A two-dimensional electron and a repulsive charge in a magnetic field: moment bounds

In effective atomic units H = ½(p + A)² + 1/r in the continuum plane, with A_φ = r and no spin. Enclose E, the lowest level that goes as e^(imφ) with m = −2.

Bounds are rounded outwards (lower ones down, upper ones up). Gaps and percentages come from the printed numbers.

The radial potential is 2/r² + 1/r − 2 + ½r². Without the charge, the lowest radial function is g = r² exp(−½r²), at 1. Write E = 1 − b. Then b < 0, and g as a trial gives b ≥ −0.665 > −1.

The true radial function ψ is positive, so μⱼ = ∫rʲgψ dr are moments of a positive measure. Testing the equation against rʲg gives (b + j)μⱼ₊₁ = −μⱼ + ½j(j + 4)μⱼ₋₁. From μ₀ = 1,
  μ₁ = −1/b
  μ₂ = (−μ₁ + (5/2)μ₀)/(b + 1) = (2 + 5b)/[2b(1 + b)]
  μ₃ = (−μ₂ + 6μ₁)/(b + 2) = (−14 − 17b)/[2b(1 + b)(2 + b)]
  μ₄ = (−μ₃ + (21/2)μ₂)/(b + 3) = (112 + 286b + 105b²)/[4b(1 + b)(2 + b)(3 + b)]
  μ₅ = (−μ₄ + 16μ₃)/(b + 4) = (−1456 − 2366b − 649b²)/[4b(1 + b)(2 + b)(3 + b)(4 + b)]
  μ₆ = (−μ₅ + (45/2)μ₄)/(b + 5) = (23072 + 61252b + 33068b² + 4725b³)/[8b(1 + b)(2 + b)(3 + b)(4 + b)(5 + b)]

So every Hankel determinant of the moments is positive. Each is cleared of positive factors here, and solved within the interval left so far.
  μ₀μ₂ − μ₁²: −2 + 5b² > 0, so b ≤ −0.63245.
  μ₁μ₃ − μ₂²: 20 + 18b − 36b² − 25b³ > 0, so b ≥ −0.64867.
  3×3, from μ₀ to μ₄: −64 + 56b + 596b² + 288b³ − 886b⁴ − 871b⁵ − 200b⁶ > 0, so b ≤ −0.64338.
  3×3, from μ₁ to μ₅: 13664 + 52192b + 52120b² − 50248b³ − 149692b⁴ − 119894b⁵ − 39795b⁶ − 4700b⁷ > 0, so b ≥ −0.64376.
  4×4, from μ₀ to μ₆: 1453312 + 9189888b + 15022912b² − 15974976b³ − 74254624b⁴ − 66487680b⁵ + 30387224b⁶ + 105033176b⁷ + 91480352b⁸ + 41703588b⁹ + 10745607b¹⁰ + 1476900b¹¹ + 84000b¹² > 0, so b ≤ −0.64361.

To illustrate, take b a little off the final result. At b = −0.65, μ₁ to μ₃ are 1.53846, 2.74725 and 4.80260, and the matrix from μ₁ has pivots 1.54 and −0.10. At b = −0.63, μ₁ to μ₂ are 1.58730 and 2.46675, and the matrix from μ₀ has pivots 1.00 and −0.053. So both are excluded.

Exact root isolation continues this, with abs(b) taken at the last upper bound:
last moment | degree in b | b ≥ | b ≤ | gap/abs(b) | seconds
μ₂ | 2 | −0.665 | −0.632 | 0.051 | <0.001
μ₃ | 3 | −0.649 | −0.632 | 0.026 | 0.001
μ₄ | 6 | −0.6487 | −0.6433 | 0.0084 | 0.003
μ₅ | 7 | −0.64376 | −0.64338 | 5.9e-4 | 0.003
μ₆ | 12 | −0.64376 | −0.64361 | 2.3e-4 | 0.006
μ₇ | 14 | −0.643628 | −0.643613 | 2.3e-5 | 0.009
μ₈ | 20 | −0.6436274 | −0.6436219 | 8.5e-6 | 0.01
μ₉ | 22 | −0.64362263 | −0.64362197 | 1.0e-6 | 0.02
μ₁₀ | 30 | −0.64362263 | −0.64362237 | 4.0e-7 | 0.03
So 1.64362237 ≤ E ≤ 1.64362263. First-order theory gives b ≈ −Γ(5/2)/Γ(3) ≈ −0.6647, which overstates the repulsion by 3.3%.